Ground-state bootstrap of a soft mode with three components

On the whole of ℝ³, with ħ = 1, H = ½(p_x² + p_y² + p_z²) + V and
  V = (x² + y² + z²) + 0.5(x² + y² + z²)² + 0.5(x²y² + x²z² + y²z²) + 0.5xyz.
Bound the ground energy E₀ on both sides.

Bounds, including derived ones, are rounded outwards (lower ones down, upper ones up). Widths and growth factors come from the printed numbers, and keep two significant digits.

Expanded, V = 0.5x⁴ + 1.5x²y² + 1.5x²z² + 0.5y⁴ + 1.5y²z² + 0.5z⁴ + 0.5xyz + x² + y² + z². The ground state is invariant under (y, z) → (−y, −z), (x, z) → (−x, −z), (y, z) → (z, y) and (x, y) → (y, x). The partial derivatives of V are
  V_x = 2x³ + 3xy² + 3xz² + 0.5yz + 2x
  V_y = 3x²y + 2y³ + 3yz² + 0.5xz + 2y
  V_z = 3x²z + 3y²z + 2z³ + 0.5xy + 2z
Stationarity, ⟨[H, O]⟩ = 0, gives
  O = xp_x: ⟨p_x²⟩ = 2⟨x⁴⟩ + 3⟨x²y²⟩ + 3⟨x²z²⟩ + 0.5⟨xyz⟩ + 2⟨x²⟩
So E₀ = ⟨ε⟩, with ε = 1.5x⁴ + 4.5x²y² + 4.5x²z² + 1.5y⁴ + 4.5y²z² + 1.5z⁴ + 1.25xyz + 2x² + 2y² + 2z².

Every state has ⟨O†O⟩ ≥ 0, and the ground state also has ⟨O†[H, O]⟩ ≥ 0, as O cannot lower its energy. For O = ∂_x + W, with a polynomial W, these are ⟨P⟩ ≥ 0 and ⟨N⟩ ≥ 0, where
  P = xV_x + W² − W_x, N = ½V_xx − 2WV_x + 0.5|∇W|², and likewise in the other variables.

From below:
  O = ∂_x + 1.9x + 0.1yz: P₁ = 2x⁴ + 3x²y² + 3x²z² + 0.01y²z² + 0.88xyz + 5.61x² − 1.9
  O = ∂_y + 1.9y + 0.1xz: P₂ = 3x²y² + 0.01x²z² + 2y⁴ + 3y²z² + 0.88xyz + 5.61y² − 1.9
  O = ∂_z + 1.9z + 0.1xy: P₃ = 0.01x²y² + 3x²z² + 3y²z² + 2z⁴ + 0.88xyz + 5.61z² − 1.9
  ε − 0.5P₁ − 0.5P₂ − 0.5P₃ = 0.5x⁴ + 1.495x²y² + 1.495x²z² + 0.5y⁴ + 1.495y²z² + 0.5z⁴ − 0.07xyz − 0.805x² − 0.805y² − 0.805z² + 2.85
This equals 2.51 + 0.5y²z² + 0.5x²z² + Σ vᵀGv, where the positive pivots of G's Gaussian elimination show that it is a sum of squares:
  v = (z², y², x², 1), G = [0.5, 0.4975, 0.4975, −0.405; 0.4975, 0.5, 0.4975, −0.4025; 0.4975, 0.4975, 0.5, −0.4025; −0.405, −0.4025, −0.4025, 0.34], pivots ≈ 0.50, 0.0050, 0.0037, 0.012
  v = (xy, z), G = [0.5, −0.035; −0.035, 0.005], pivots ≈ 0.50, 0.0026
Hence E₀ ≥ 2.51.

From above:
  O = ∂_x + 2.4x: N₄ = −9.6x⁴ − 14.4x²y² − 14.4x²z² − 2.4xyz − 6.6x² + 1.5y² + 1.5z² + 3.88
  O = ∂_y + 2.4y: N₅ = −14.4x²y² − 9.6y⁴ − 14.4y²z² − 2.4xyz + 1.5x² − 6.6y² + 1.5z² + 3.88
  O = ∂_z + 2.4z: N₆ = −14.4x²z² − 14.4y²z² − 9.6z⁴ − 2.4xyz + 1.5x² + 1.5y² − 6.6z² + 3.88
  −ε − 0.22N₄ − 0.22N₅ − 0.22N₆ = 0.612x⁴ + 1.836x²y² + 1.836x²z² + 0.612y⁴ + 1.836y²z² + 0.612z⁴ + 0.334xyz − 1.208x² − 1.208y² − 1.208z² − 2.5608
This equals −3.18 + 0.62x²y² + Σ vᵀGv:
  v = (z², y², x², 1), G = [0.612, 0.603, 0.603, −0.604; 0.603, 0.612, 0.608, −0.6105; 0.603, 0.608, 0.612, −0.6105; −0.604, −0.6105, −0.6105, 0.6192], pivots ≈ 0.61, 0.018, 0.0071, 0.0082
  v = (yz, x), G = [0.63, 0.083; 0.083, 0.013], pivots ≈ 0.63, 0.0021
  v = (xz, y), G = [0.63, 0.084; 0.084, 0.013], pivots ≈ 0.63, 0.0018
Hence E₀ ≤ 3.18.

Give weight 1 to x, y and z and weight 2 to each momentum. Both conditions, for all O up to a total weight, and stationarity, for products of two such O, form a semidefinite program in the moments. Its least and greatest ⟨H⟩ bound E₀, and its duals are checked exactly. The width between the bounds is relative to the zero-point energy, E₀ − min V ≈ 2.78.

constraints | free moments | lower | upper | width | seconds
⟨V⟩ with position moments only | 4 | −0.0001 | none | — | 0.02
weight 2, without ⟨O†[H, O]⟩ ≥ 0 | 4 | 2.52 | none | — | 0.03
weight 2 (13 operators) | 5 | 2.52 | 3.16 | 0.23 | 0.05
weight 3 (32 operators) | 12 | 2.78359 | 2.803 | 0.0070 | 0.1
weight 4 (71 operators) | 21 | 2.7845694 | 2.78470 | 4.7×10⁻⁵ | 0.3
weight 5 (140 operators) | 38 | 2.78457273 | 2.78457278 | 1.8×10⁻⁸ | 1

Trial states give E₀ ≤ 2.7917 (Hartree product) and E₀ ≤ 2.78457274 (24 oscillator states a variable). The bootstrap's upper bound passes the first at weight 4.

With constraints left out at weight 4, each bound's distance from the opposite end of the best interval, [2.78457273, 2.78457274], grows by the factor in brackets:

restriction | lower | upper
momenta appear in no product | 2.7800 (×1400) | 3.12 (×2600)
no O above weight 2 mixes variables | 2.695 (×27000) | 2.93 (×1100)
no O above weight 2 mixes three variables | 2.7845686 (×1.2) | 2.78489 (×2.5)
⟨O†[H, O]⟩ ≥ 0 only to weight 3, stationarity kept | 2.78360 (×290) | 2.803 (×140)
⟨O†O⟩ only to weight 3 | 2.78374 (×250) | 2.7874 (×22)

The same constraints bound other means. The further columns are uncertified.

mean of | certified at weight 4 | a loose optimum at weight 2, without ⟨O†[H, O]⟩ ≥ 0 | Hartree product state
x² | [0.23223, 0.23232] | 0.2641 | 0.23
x²y² | [0.05108, 0.05115] | 0 within 10⁻⁴ | 0.053
x⁴ | [0.15611, 0.15626] | 0.2092 | 0.15
p_x² | [1.08279, 1.08290] | 0.95 | 1.09

The loose optimum has ⟨x⁴⟩/⟨x²⟩² = 3.00, while the true ratio is in [2.892, 2.898]. The variance of x is at least 0.232, so the dipole sum rule makes its polarizability at least 4 × 0.232² ≥ 0.215. The harmonic approximation min V + ½Σω, with min V ≈ 0 and ω ≈ 1.41, 1.41, 1.41, gives 2.115, which is provably too low.